Two-electron density-matrix bounds for aminoborane (H₂BNH₂), (8e, 8o)

The model geometry is planar C2v, with these bond lengths in Å: B–N 1.39; B–H1, B–H2 1.21; N–H3, N–H4 1.01. Angles: H1–B–N 119°, H3–N–B 123°. H is the Coulomb Hamiltonian of 8 electrons in the 8 natural orbitals of a ¹A₁ CASSCF/def2-SVP solution, with 4 inner orbitals (3 a₁, 1 b₂) kept full. This finite model is defined by its integrals in double precision, and its lower bounds say nothing about the continuum.

Orbitals (C2v labels; main atomic weights):
1 (a₁): σ(B–N, B–H); B 2s 39%, H1/H2 1s 28%, N 2p 25%
2 (a₁): σ(B–N); B 2p 37%, H1/H2 1s 25%, N 2p 25%
3 (b₂): σ(B–H); H1/H2 1s 50%, B 2p 48%
4 (b₁): π(B–N); N 2p 80%, B 2p 19%
5 (b₁): π*(B–N); B 2p 61%, N 2p 18%, non-valence 21%
6 (a₁): σ*(B–N, B–H); B 2s 55%, H1/H2 1s 34%
7 (b₂): σ*(B–H); H1/H2 1s 47%, B 2p 44%
8 (a₁): σ*(B–N); B 2p 53%, N 2p 13%

The determinant Φ with occupations |22220000⟩ lies at −81.4329 hartree. E is H's lowest singlet eigenvalue, in millihartree (mEh) from there, and −E will be called the correlation energy. How closely does each positivity condition bound E, and what does it forbid?

Energy bounds are rounded outwards (lower ones down, upper ones up). The gaps and percentages that follow come from the printed numbers, and are rounded down where marked ≥.

⟨H⟩ is linear in the one- and two-electron density matrices (the moments), so its minimum under conditions that every state obeys is a lower bound, here certified in interval arithmetic. The minimizing moments are called the optimum. With annihilators a, occupations n = a†a and their total N, ⟨B†B⟩ ≥ 0 for any linear combination B of monomials aa (D), a†a† (Q) or a†a (G). For aaa (T1) or a†aa (T2), the three-electron terms cancel in ⟨B†B + BB†⟩ ≥ 0. The moments are spin-invariant, and obey the sum rules ⟨X(N − 8)⟩ = ⟨XS_z⟩ = 0 for X = 1 or a†a. So the 8 electrons form 10 singlet and 18 triplet pairs, as do the 8 holes. The 352 distinct moments fill blocks of these sizes.
operators | A₁ | A₂ | B₁ | B₂
D, Q, spin 0 | 16 | 4 | 8 | 8
D, Q, spin 1 | 8 | 4 | 8 | 8
G, spin 0 | 24 | 8 | 16 | 16
G, spin 1 | 24 | 8 | 16 | 16
T1, spin 1/2 | 52 | 32 | 42 | 42
T1, spin 3/2 | 12 | 16 | 14 | 14
T2, spin 1/2 | 160 | 96 | 128 | 128
T2, spin 3/2 | 64 | 48 | 56 | 56

H couples Φ by V = 136 mEh to a function with occupations |22202000⟩ that lies Δ = 1190 above it, so those two alone reach about Δ/2 − √(V² + Δ²/4) = −15. Full CI (492 ¹A₁ functions) gives a state Ψ with the leading weights |22220000⟩ 0.960, |22202000⟩ 0.0098, |21211001⟩ 0.0039, |12120110⟩ 0.0034, |22020020⟩ 0.0031, |21120110⟩ 0.0028 and occupations 1.986, 1.981, 1.981, 1.970, 0.030, 0.021, 0.016, 0.016. Ψ proves E ≤ −73.4510 and is numerically exact, so a lower bound's gap to that is its own slack. Among cheaper upper bounds, CISD (51 functions) gives −71.1, CISDT (159 functions) gives −71.3 and CISDTQ (333 functions) gives −73.420.

In the ladder, Pauli caps each spin orbital at one electron. An eigenvalue is the least value of a condition's mean square over B with coefficients of norm 1, and the last column has those below −10⁻⁵ of the next two conditions, at each optimum.
conditions | E ≥ | gap | gap over −E | seconds | eigenvalues
D | −4213 | 4139.549 | 5636% | 0.2 | Q −3.0, G −12
D+Pauli | −3229 | 3155.549 | 4296% | 0.2 | Q −1.0, G −6.0
DQ | −255.6 | 182.149 | 248% | 0.2 | G −0.68, T1 −0.11
DG | −84.35 | 10.899 | 15% | 0.3 | Q −0.018, T1 −0.017
DQG | −81.65 | 8.199 | 11% | 0.4 | T1 −0.0059, T2 −0.010
DQG+T1 | −75.118 | 1.667 | 2.3% | 0.7 | T2 −0.00091
DQG+T2 | −73.5934 | 0.1424 | 0.19% | 3.4 | –
DQG+T1+T2 | −73.5934 | 0.1424 | 0.19% | 3.8 | –

D alone lets orbital 2 [σ(B–N)] hold 3.88 electrons, and Pauli closes 24% of the D gap.

The D+Pauli optimum violates Q, for example on orbital 3 [σ(B–H)]. For B = a†₃↑a†₃↓, B†B = (1−n₃↑)(1−n₃↓) = 1 − n₃↑ − n₃↓ + n₃↑n₃↓ has the mean 0.006 in Ψ, but −0.905 in that optimum. In all, Q closes 94% of the D+Pauli gap. Imposing this inequality alone gives E ≥ −2868, or 12% of the gain from Q.

The DQ optimum violates G, for example on orbitals 5 [π*(B–N)] and 8 [σ*(B–N)]. For B = a†₅↑a₈↑, B†B = (1−n₅↑)n₈↑ = n₈↑ − n₅↑n₈↑ has the mean 0.007 in Ψ, but −0.031 in that optimum. In all, G closes 95% of the DQ gap. Imposing this inequality alone gives E ≥ −249.7, or 3.4% of the gain from G. All of G on these 2 orbitals gives E ≥ −247.6, or 4.6% of that gain.

The DG optimum violates Q, for example on orbitals 4 [π(B–N)] and 5 [π*(B–N)]. Take B₁ = a†₅↑a†₅↓ and B₂ = a†₄↑a†₄↓.
rounded mean of | Ψ | DG
B₁†B₁ = (1−n₅↑)(1−n₅↓) = 1 − n₅↑ − n₅↓ + n₅↑n₅↓ | 0.9807 | 0.9816
B₂†B₂ = (1−n₄↑)(1−n₄↓) = 1 − n₄↑ − n₄↓ + n₄↑n₄↓ | 0.0104 | 0.0089
B₁†B₂ = a₅↓a₅↑a†₄↑a†₄↓ = a†₄↑a†₄↓a₅↓a₅↑ | −0.0996 | −0.1052
In the last column the cross term's size exceeds the Cauchy–Schwarz limit √(0.9816×0.0089) = 0.0935. For B = B₁ + 8B₂, ⟨B†B⟩ = 0.9816 + 64×0.0089 − 16×0.1052 = −0.1320, against 0.0527 in Ψ. In all, Q closes 25% of the DG gap. Imposing this 2×2 block alone gives E ≥ −84.25, or 3.7% of the gain from Q. All of Q on these 2 orbitals gives E ≥ −84.25, or 3.7% of that gain.

The DQG optimum violates T1, for example on orbitals 1 [σ(B–N, B–H)], 3 [σ(B–H)], 4 [π(B–N)], 5 [π*(B–N)] and 6 [σ*(B–N, B–H)]. Take B₁ = a₅↑a₃↓a₁↑ and B₂ = a₆↑a₄↑a₃↓ (braces are anticommutators).
rounded mean of | Ψ | DQG
{B₁†, B₁} = n₁↑n₃↓n₅↑ + (1−n₁↑)(1−n₃↓)(1−n₅↑) = 1 − n₁↑ − n₃↓ − n₅↑ + n₁↑n₃↓ + n₁↑n₅↑ + n₃↓n₅↑ | 0.0156 | 0.0148
{B₂†, B₂} = n₃↓n₄↑n₆↑ + (1−n₃↓)(1−n₄↑)(1−n₆↑) | 0.0058 | −0.0003
{B₁†, B₂} = −[n₃↓ + (1−n₃↓)]a†₁↑a†₅↑a₆↑a₄↑ = −a†₁↑a†₅↑a₆↑a₄↑ | −0.0042 | −0.0053
The last column's −0.0003 for B₂ is already impossible, and the cross term makes it worse. For B = B₁ + 2B₂, ⟨B†B + BB†⟩ = 0.0148 − 4×0.0003 − 4×0.0053 = −0.0076, against 0.0220 in Ψ. In all, T1 closes 80% of the DQG gap. Imposing this 2×2 block alone gives E ≥ −81.59, or 0.9% of the gain from T1. All of T1 on these 5 orbitals gives E ≥ −81.11, or 8.3% of that gain.

The DQG optimum violates T2, for example on orbitals 1 [σ(B–N, B–H)], 3 [σ(B–H)], 4 [π(B–N)], 6 [σ*(B–N, B–H)] and 7 [σ*(B–H)]. Take B₁ = a†₇↑a₆↑a₄↑ and B₂ = a†₁↓a₄↑a₃↓.
rounded mean of | Ψ | DQG
{B₁†, B₁} = n₄↑n₆↑(1−n₇↑) + (1−n₄↑)(1−n₆↑)n₇↑ = n₇↑ + n₄↑n₆↑ − n₄↑n₇↑ − n₆↑n₇↑ | 0.0095 | 0.0039
{B₂†, B₂} = (1−n₁↓)n₃↓n₄↑ + n₁↓(1−n₃↓)(1−n₄↑) | 0.0056 | −0.0004
{B₁†, B₂} = −[n₄↑ + (1−n₄↑)]a†₁↓a†₆↑a₇↑a₃↓ = −a†₁↓a†₆↑a₇↑a₃↓ | −0.0023 | −0.0026
The last column's −0.0004 for B₂ is already impossible, and the cross term makes it worse. For B = B₁ + 2B₂, ⟨B†B + BB†⟩ = 0.0039 − 4×0.0004 − 4×0.0026 = −0.0081, against 0.0227 in Ψ. In all, T2 closes 98% of the DQG gap. Imposing this 2×2 block alone gives E ≥ −81.62, or 0.4% of the gain from T2. All of T2 on these 5 orbitals gives E ≥ −80.81, or 10% of that gain.

T2 closes 91% of the DQG+T1 gap. Its eigenvalue −0.00091 at that optimum belongs to B = 0.25 a†₅↑a₈↑a₄↑ − 0.24 a†₈↑a₆↑a₂↑ − 0.23 a†₁↓a₃↓a₃↑ − 0.22 a†₆↑a₈↑a₂↑ + 0.21 n₈↑a₁↑ + …

The optima's moments, here and above, are uncertified. In this selection, n with no arrow counts both spins, and S is an orbital's spin.
rounded mean of | Ψ | DQG+T1+T2 | DQG+T1 | DQG | DQ
n₁ | 1.986 | 1.986 | 1.986 | 1.981 | 1.942
n₂ | 1.981 | 1.981 | 1.980 | 1.980 | 1.940
n₃ | 1.981 | 1.981 | 1.980 | 1.980 | 1.942
n₄ | 1.970 | 1.970 | 1.970 | 1.967 | 1.939
n₅ | 0.030 | 0.030 | 0.031 | 0.033 | 0.061
n₆ | 0.021 | 0.021 | 0.022 | 0.022 | 0.060
n₇ | 0.016 | 0.016 | 0.016 | 0.019 | 0.058
n₈ | 0.016 | 0.016 | 0.016 | 0.019 | 0.059
a†₅↑a†₅↓a₄↓a₄↑ | −0.100 | −0.100 | −0.101 | −0.099 | −0.204
a†₇↑a†₇↓a₃↓a₃↑ | −0.056 | −0.056 | −0.057 | −0.064 | −0.207
a†₆↑a†₆↓a₃↓a₃↑ | −0.041 | −0.041 | −0.045 | −0.050 | −0.020
S₄·S₅ | −0.005 | −0.005 | −0.005 | −0.005 | −0.001
S₆·S₇ | −0.004 | −0.004 | −0.004 | −0.004 | 0.018

So −73.5934 ≤ E ≤ −73.4510. CISD provably holds at least 71.1/81.65 ≥ 87.0% of the correlation energy by DQG, and 71.1/73.5934 ≥ 96.6% by DQG+T1+T2.